Weighted cluster bounds for the Hubbard model on the chain of face-sharing octahedra at n = 3/2

Spin-½ electrons move on an infinite one-dimensional lattice with sites A, B and C in each cell. Each cell's bonds, with the far end's cell offset in brackets, are of two types:
  α (in triangles): A–B, A–C, B–C, with t = 1
  β (between triangles): A–B(1), A–C(1), B–A(1), B–C(1), C–A(1), C–B(1), with t = 0.25
Each site has six bonds.

  H = −Σ_bonds t T_ij + Σ_sites U d_i,

with T_ij = Σ_σ (c†_iσ c_jσ + h.c.), n_i = n_i↑ + n_i↓ and d_i = n_i↑ n_i↓. Here U = 12. There are n = 3/2 electrons per site, or 9/2 per cell, and e is the ground-state energy per site. How well do clusters of 2 to 8 sites, and stars, bound e from below?

Bounds are rounded outwards (lower ones down, upper ones up), and levels are rounded down unless marked “about”. Unless stated otherwise, gaps and percentages come from the printed numbers.

Single bonds. Sharing each site's terms equally among its bonds writes H − μ Σ n_i, with μ = 13.5, as a sum of two-site operators h.
  α, 3 per cell: h = −T_12 + 2(d_1 + d_2) − 2.25(n_1 + n_2). Its covalent and even ionic singlets form [[−4.5, −2], [−2, −2.5]]. With N = 0 to 4 electrons the lowest levels are 0, −3.25, −3.5 − √5 ≥ −5.7361, −5.75 and −5.
  β, 6 per cell: h = −0.25 T_12 + 2(d_1 + d_2) − 2.25(n_1 + n_2). Its covalent and even ionic singlets form [[−4.5, −0.5], [−0.5, −2.5]]. The levels are 0, −2.5, −3.5 − 0.5√5 ≥ −4.6181, −5 and −5.
A cell has ⟨Σ n_i⟩ = 4.5, so e ≥ [3 × (−5.75) + 6 × (−5) + 13.5 × 4.5]/3 = 4.5000.

Stars. Give each site its own terms, with μ = 12, and half of each of its bonds. Its neighbours then enter through a single orbital 2, with hopping ½√(Σt²).
  Σt² = 2 × 1² + 4 × 0.25², so h = −0.75 T_12 + 12 d_1 − 12 n_1, with lowest levels 0, −6 − 0.75√65 ≥ −12.0467, −13.1045, −12.75 and −12 for N = 0 to 4.
So e ≥ [3 × (−13.1045) + 12 × 4.5]/3 = 4.8955.

Upper bounds come from trial states. Uncorrelated sites, filled at random so as to minimize just the on-site terms, have energy 6. A Hartree–Fock state (local spins up to 0.25, a net spin of 0.25 per site) gives e ≤ 5.4250. Matrix-product states of bond dimension 16, 40 and 100 give e ≤ 5.4224, 5.4183 and 5.4157. A gap is the distance from a lower bound to 5.4157, relative to the energy 6 − 5.4157 = 0.5843 gained over the uncorrelated sites.

Anderson's clusters. Averaging a ground state over the lattice's symmetries keeps its energy and gives equivalent terms equal means. All sites are equivalent. So if a cluster operator h has the same total coefficient, for each type of term, as one cell of H − μ Σ n_i, then 3e − 4.5μ = ⟨h⟩, which is at least the lowest level λ of h over all sectors of particle number and Sᶻ. Each bound has its own best μ, and a cluster's means refer to a mixture of the lowest states of h with the right density. The table gives the lower bound on e when each total is shared equally, and when the shares are optimized. Sites are named by position, so B1 is site B of cell 1.
row | sites | shape | bonds | largest sector | equal weights | optimized | gap | seconds
(a) | A0 B0 C1 | triangle | 1α 2β | 9 | 4.9438 | 4.9687 | 77% | <0.1
(b) | A0 B0 C0 A1 | two triangles | 3α 2β | 36 | 5.2209 | 5.2970 | 20% | 0.1
(c) | A0 B0 C0 A1 B1 | four triangles | 4α 4β | 100 | 5.2688 | 5.3363 | 14% | 0.2
(d) | A0 A1 B1 C1 A2 | three triangles | 3α 4β | 100 | 5.2486 | 5.3400 | 13% | 0.1
(e) | A0 B0 C0 A1 B1 C1 | eight triangles | 6α 6β | 400 | 5.3825 | 5.3825 | 5.7% | 0.2
(f) | A0 B0 C0 A1 B1 C1 A2 | nine triangles | 6α 8β | 1225 | 5.3416 | 5.3842 | 5.4% | 2
(g) | A0 B0 A1 B1 C1 A2 B2 | seven triangles | 5α 8β | 1225 | 5.2257 | 5.3648 | 8.7% | 1
(h) | A0 B0 C0 A1 B1 C1 A2 B2 | eleven triangles | 7α 10β | 4900 | 5.3320 | 5.3887 | 4.6% | 12
With equal weights (f), (g) and (h) each lose to some smaller cluster. Optimized, (f) with 7 sites beats every equal-weight row. At equal size, optimized (d) beats (c) despite having fewer bonds.

Number the sites as listed, from 1. Row (a) has bonds α 12, β 13 23. Its optimized weights, at μ = 14.06, round to
  h = −3 T_12 − 1.5(T_13 + T_23)/2 + 23.06(d_1 + d_2)/2 + 12.94 d_3 − 29.06(n_1 + n_2)/2 − 13.12 n_3.
With 0, 1, 2, … electrons the lowest levels are about 0.00, −17.77, −32.65, −44.81, −48.367, −48.367, −48.360. The proved minimum gives e ≥ [−48.3673 + 14.06 × 4.5]/3 ≥ 4.9675. A separate certificate, not shown, has less rounded coefficients, and its own minimum over all particle numbers gives 4.9687.

Row (c) has bonds α 12 13 23 45, β 15 24 34 35. Its optimized weights, at μ = 12.86, round to
  h = −0.87 T_12 − 1.89(T_13 + T_23)/2 − 0.24 T_45 − 0.69(T_15 + T_24)/2 − 0.81(T_34 + T_35)/2 + 19.44(d_1 + d_2)/2 + 0.76 d_3 + 15.8(d_4 + d_5)/2 − 20.69(n_1 + n_2)/2 − 1.88 n_3 − 16.01(n_4 + n_5)/2.
The levels are about 0.00, −11.46, −21.46, −29.64, −37.43, −40.36, −41.65, −41.862, −41.867, −41.70, −41.16. The proved minimum gives e ≥ [−41.8674 + 12.86 × 4.5]/3 = 5.3342. A separate certificate with less rounded coefficients gives 5.3363.

Row (d) has bonds α 23 24 34, β 13 14 35 45. Its optimized weights, at μ = 12.84, round to
  h = −1.76(T_23 + T_24)/2 − 1.24 T_34 − 1.5(T_13 + T_14 + T_35 + T_45)/4 + 10.08(d_1 + d_5)/2 + 7.4 d_2 + 18.52(d_3 + d_4)/2 − 10.16(n_1 + n_5)/2 − 7.78 n_2 − 20.58(n_3 + n_4)/2.
The levels are about 0.00, −11.98, −22.26, −29.33, −34.39, −39.38, −41.56, −41.760, −41.762, −41.55, −41.04. The proved minimum gives e ≥ [−41.7620 + 12.84 × 4.5]/3 ≥ 5.3393. A separate certificate with less rounded coefficients gives 5.3400.

Row (f) has bonds α 12 13 23 45 46 56, β 15 16 24 26 34 35 57 67. In its certificate, at μ = 12.71, h is the sum over rows of the coefficient times the average of the operators.
operators | equal share | mean at equal shares (uncertified) | optimized coefficient, rounded
T_ij on α bonds, total −3:
  T_12, T_13 | 1/3 | 0.55 | −0.97
  T_23 | 1/6 | 0.58 | −0.48
  T_45, T_46 | 1/3 | 0.55 | −1.03
  T_56 | 1/6 | 0.55 | −0.52
T_ij on β bonds, total −1.5:
  T_15, T_16 | 1/4 | 0.26 | −0.48
  T_24, T_34 | 1/4 | 0.25 | −0.48
  T_26, T_35 | 1/4 | 0.25 | −0.49
  T_57, T_67 | 1/4 | 0.22 | −0.05
d_i, total 36:
  d_1 | 1/7 | 0.44 | 5.81
  d_2, d_3 | 2/7 | 0.42 | 11.75
  d_4 | 1/7 | 0.48 | 6.08
  d_5, d_6 | 2/7 | 0.41 | 12.36
  d_7 | 1/7 | 0.92 | 0
n_i, total −38.13:
  n_1 | 1/7 | 1.44 | −6.16
  n_2, n_3 | 2/7 | 1.42 | −12.44
  n_4 | 1/7 | 1.48 | −6.43
  n_5, n_6 | 2/7 | 1.41 | −13.1
  n_7 | 1/7 | 1.92 | 0
The levels are about 0.00, −7.88, −15.35, −21.79, −28.00, −33.56, −38.72, −40.00, −41.032, −41.038, −41.043, −41.043, −41.034, −40.65, −40.26. The proved minimum gives e ≥ [−41.0433 + 12.71 × 4.5]/3 = 5.3839. A separate certificate with less rounded coefficients gives 5.3842. Equal weights let ⟨n_7⟩ exceed ⟨n_5⟩ by 0.51, and the optimum brings both to about 1.50.

Reweighting (f) gains 0.0426, or 57% of its gap at equal weights. By the unrounded bounds of separate runs, reweighting only n_i gives 76% of that gain, only d_i gives 76% and only T_ij gives 1%. Reweighting all but n_i gives 93%, all but d_i gives 94% and all but T_ij gives 79%.

The gap 0.0315 of (f) splits among the terms of H by the difference of their uncertified means:
term | coefficient per site | mean in the bound | in the best trial state | part of the gap
T_ij on α bonds | −1 | 0.47557 | 0.48918 | −0.0136
T_ij on β bonds | −0.5 | 0.31405 | 0.20795 | 0.0531
d_i | 12 | 0.50140 | 0.50073 | −0.0080

Result: 5.3887 ≤ e ≤ 5.4157, a gap of 4.6%. The lower bound comes from row (h), by a separate certificate that is not shown. The best mean-field energy found, 5.4250, is too high by 0.0093 to 0.0363.